Sums of squares for a spin-½ chain with XX, XZ and ZX terms

Each site n ∈ ℤ has a spin ½, with Pauli matrices Xₙ, Yₙ, Zₙ, and

H = Σₙ [−XₙXₙ₊₁ + 0.5 (XₙZₙ₊₁ + ZₙXₙ₊₁)].

Bound the ground-state energy per site, e, by writing H as a constant plus squares.

Bounds are rounded outwards (lower ones down, upper ones up). Gaps come from the printed numbers.

Term by term, e ≥ −2. Anticommuting terms do better, with a term shared among its translates where that helps: (0.25X₁Z₂ + 0.25X₂Z₃)² = 0.125 and (−X₁X₂ + 0.25Z₁X₂ + 0.25Z₂X₃)² = 1.125, so e ≥ −√0.125 − √1.125 ≥ −1.415.

A square A†A has a nonnegative mean, and a Pauli string's lies in [−1, 1]. Write ≃ for equality once summed over translates.
A = 5 + 2X₁Z₂ − 4X₂X₃ + 2X₂Z₃ has A†A = 49 + 20X₁Z₂ − 40X₂X₃ + 20X₂Z₃ ≃ 49 − 40X₁X₂ + 40X₁Z₂.
B = 5 − 4X₁X₂ + 2Z₁X₂ + 2Z₂X₃ has B†B = 49 − 40X₁X₂ + 20Z₁X₂ + 20Z₂X₃ ≃ 49 − 40X₁X₂ + 40Z₁X₂.
The summand of H is then ≃ 0.0125 A†A + 0.0125 B†B − 1.225, so e ≥ −1.225.

Matrix-product states of bond dimension χ give e ≤ −1.215990 (χ = 2) and −1.216006 (χ = 4 to 32). From its unrounded means, the best has ⟨A†A⟩ = 0.36 and ⟨B†B⟩ = 0.36. With their weights these contribute 0.00450 + 0.00450 = 0.00900, which up to rounding is its excess over −1.225. The best product state found has −1.207107, which puts the correlation energy at about 0.008899. Gaps to −1.216006 below are fractions of that.

A semidefinite program finds the best squares built from all strings, of limited length, in a window of sites, with leftover terms of H bounded by their size:

most factors | most sites spanned | window | strings | e ≥ | gap | time
1 | 1 | 4 | 13 | −1.415 | 22× | 0.01 s
1 | 1 | 12 | 37 | −1.415 | 22× | 0.02 s
2 | 2 | 4 | 40 | −1.2248 | 99% | 0.01 s
2 | 2 | 10 | 112 | −1.2191 | 35% | 0.1 s
2 | 3 | 6 | 100 | −1.2192 | 36% | 0.08 s
3 | 3 | 4 | 112 | −1.2248 | 99% | 0.05 s
3 | 3 | 6 | 208 | −1.21677 | 8.6% | 0.4 s
2 | 3 | 10 | 184 | −1.2186 | 29% | 0.7 s
3 | 3 | 8 | 304 | −1.216088 | 0.92% | 3 s
3 | 4 | 6 | 397 | −1.21677 | 8.6% | 3 s

So −1.216088 ≤ e ≤ −1.216006. The lower bound comes from the row (3, 3, 8), by a separate certificate that is not printed.

uncertified mean | best row's optimum | trial state
XₙXₙ₊₁ | 0.834 | 0.835
XₙZₙ₊₁ | −0.382 | −0.381
ZₙXₙ₊₁ | −0.382 | −0.381